Magnetization steps of spins 5/2 on a triply bridged pair of tetrahedra

All 8 sites have spin s = 5/2. H = Σ J Sᵢ·Sⱼ over 15 bonds:
J = 1 on 1–2, 1–3, 1–4, 2–3, 2–4, 2–7, 3–4, 3–6, 4–5, 5–6, 5–7, 5–8, 6–7, 6–8, 7–8
Bound the lowest energy E(S) of each total spin. With M the total Sᶻ, which M are provably the ground state's in H − hM?

Bounds on E(S) are rounded outwards (lower ones down, upper ones up). Gaps, steps and percentages come from the printed numbers.

The polarized state has E(20) = 15×6.25 = 93.75. A magnon Σ uᵢS⁻ᵢ lowers this by ε if εuᵢ = Σⱼ J sⱼ(uᵢ − uⱼ). Here Σⱼ J sⱼ is 7.5 on {1,8} and 10 on {2…7}, which leads to ε(ε − 10)³(ε − 15)²(ε² − 15ε + 75/2) = 0. The largest ε is 15 (2-fold). With each spin split into 2s spins 1/2, magnons are bosons whose hard cores and SᶻSᶻ repulsion (J > 0) only raise the energy, so E(20 − k) ≥ 93.75 − 15k, and ε is the saturation field. A mode with this ε has u = 1 on {2,6} and −1 on {3,7}, and 0 elsewhere.

For S = 5, split H − 3M into solvable pieces, whose minima add up to a lower bound. S(A) sums the spins on the sites A, and a ⊗ b → c gives the sizes of two spins and of their sum. M′ is a piece's own M:
  S₂·S₇ is least at 5/2 ⊗ 5/2 → 0: −8.75; likewise S₃·S₆ and S₄·S₅
  0.5 S(1,2,3,4)² − 3M′ is least at spin 2: 0.5×6 − 3×2 = −3; likewise S(5,6,7,8)²
The pieces' fields total 3 on every site. Subtract the squares' s(s+1) terms, 35. The sum is −3×8.75 − 2×3 − 35 = −67.25, so at M = S, E(S) ≥ −67.25 + 3S.

A moment bound minimizes ⟨H⟩ requiring only ⟨O†O⟩ ≥ 0 for spin polynomials O of a given degree (at degree 3, scalars and vectors on connected sites), and that S² acts as S(S+1) in the moments used. From degree 2 it also uses two facts about a sector's lowest state: ⟨[H, Sᵢ·Sⱼ×Sₖ]⟩ = 0, and ⟨[O, [H, O]]⟩ ≥ 0 for O = Σ c Sᵢ·Sⱼ. At S = 5 the sizes are 6 (<0.1 s), 59 (<0.1 s) and 305 (0.3 s) moments. Certified bounds on E(S), with the pieces retuned for each S:
S | multiplets | magnons ≥ | pieces ≥ | degree 1 ≥ | degree 2 ≥ | degree 3 ≥ | trial ≤
19 | 7 | 78.75 | 78.75 | 64.47 | 78.48 | 78.74 | 78.75
18 | 28 | 63.75 | 63.75 | 50.61 | 64.06 | 64.41 | 64.55
17 | 84 | 48.75 | 49.75 | 37.58 | 50.49 | 50.94 | 51.09
16 | 210 | 33.75 | 36.75 | 25.39 | 37.76 | 38.32 | 38.56
15 | 462 | 18.75 | 24.75 | 14.03 | 25.86 | 26.51 | 26.79
14 | 916 | 3.75 | 12.75 | 3.50 | 14.81 | 15.52 | 15.79
13 | 1660 | −11.25 | 2.75 | −6.19 | 4.59 | 5.35 | 5.68
12 | 2779 | −26.25 | −7.25 | −15.05 | −4.78 | −4.01 | −3.66
11 | 4333 | −41.25 | −16.25 | −23.08 | −13.32 | −12.56 | −12.21
10 | 6328 | −56.25 | −24.25 | −30.27 | −21.04 | −20.28 | −19.88
9 | 8680 | −71.25 | −31.25 | −36.63 | −27.92 | −27.19 | −26.78
8 | 11,200 | −86.25 | −38.25 | −42.15 | −33.97 | −33.28 | −32.90
7 | 13,600 | −101.25 | −43.25 | −46.85 | −39.19 | −38.54 | −38.11
6 | 15,520 | −116.25 | −48.25 | −50.70 | −43.57 | −42.95 | −42.59
5 | 16,576 | −131.25 | −52.25 | −53.76 | −47.08 | −46.46 | −46.20
4 | 16,429 | −146.25 | −55.25 | −56.26 | −49.77 | −49.15 | −48.84
3 | 14,875 | −161.25 | −57.25 | −58.26 | −51.81 | −51.25 | −50.98
2 | 11,900 | −176.25 | −59.25 | −59.76 | −53.31 | −52.79 | −52.55
1 | 7700 | −191.25 | −60.25 | −60.76 | −54.29 | −53.79 | −53.56
0 | 2666 | −206.25 | −61.25 | −61.26 | −54.77 | −54.24 | −54.06

Relative to the spectrum's width, about 93.75 + 54.06 = 147.81, the worst gaps to the trial energies are 103% for magnons (at S = 0), 4.9% for pieces (at S = 0), 9.7% for degree 1 (at S = 19), 0.78% for degree 2 (at S = 10) and 0.29% for degree 3 (at S = 7).

M = S is lowest wherever its trial energy − hS is below the lower bound − hS′ of every other spin S′. That proves these steps below saturation:
  M = 0 between h = 0 and −53.79 + 54.06 = 0.27
  M = 1 between h = −53.56 + 54.24 = 0.68 and −52.79 + 53.56 = 0.77
  M = 2 between h = −52.55 + 53.79 = 1.24 and −51.25 + 52.55 = 1.3
  M = 3 between h = −50.98 + 52.79 = 1.81 and −49.15 + 50.98 = 1.83
  M = 5 between h = −46.2 + 49.15 = 2.95 and −42.95 + 46.2 = 3.25
  M = 6 between h = −42.59 + 46.46 = 3.87 and −38.54 + 42.59 = 4.05
  M = 8 between h = −32.9 + 38.54 = 5.64 and −27.19 + 32.9 = 5.71
  M = 10 between h = −19.88 + 27.19 = 7.31 and −12.56 + 19.88 = 7.32
  M = 11 between h = −12.21 + 20.28 = 8.07 and −4.01 + 12.21 = 8.2
  M = 12 between h = −3.66 + 12.56 = 8.9 and 5.35 + 3.66 = 9.01
  M = 13 between h = 5.68 + 4.01 = 9.69 and 15.52 − 5.68 = 9.84
  M = 14 between h = 15.79 − 5.35 = 10.44 and 26.51 − 15.79 = 10.72
  M = 15 between h = 26.79 − 15.52 = 11.27 and 38.32 − 26.79 = 11.53
  M = 16 between h = 38.56 − 26.51 = 12.05 and 50.94 − 38.56 = 12.38
  M = 17 between h = 51.09 − 38.32 = 12.77 and 64.41 − 51.09 = 13.32
  M = 18 between h = 64.55 − 50.94 = 13.61 and 78.75 − 64.55 = 14.2
  M = 19 between h = 78.75 − 64.41 = 14.34 and 93.75 − 78.75 = 15
The widest of these, at 19/20 of the full M, spans 4.4% of the saturation field. The table leaves M = 4, 7 and 9 undecided.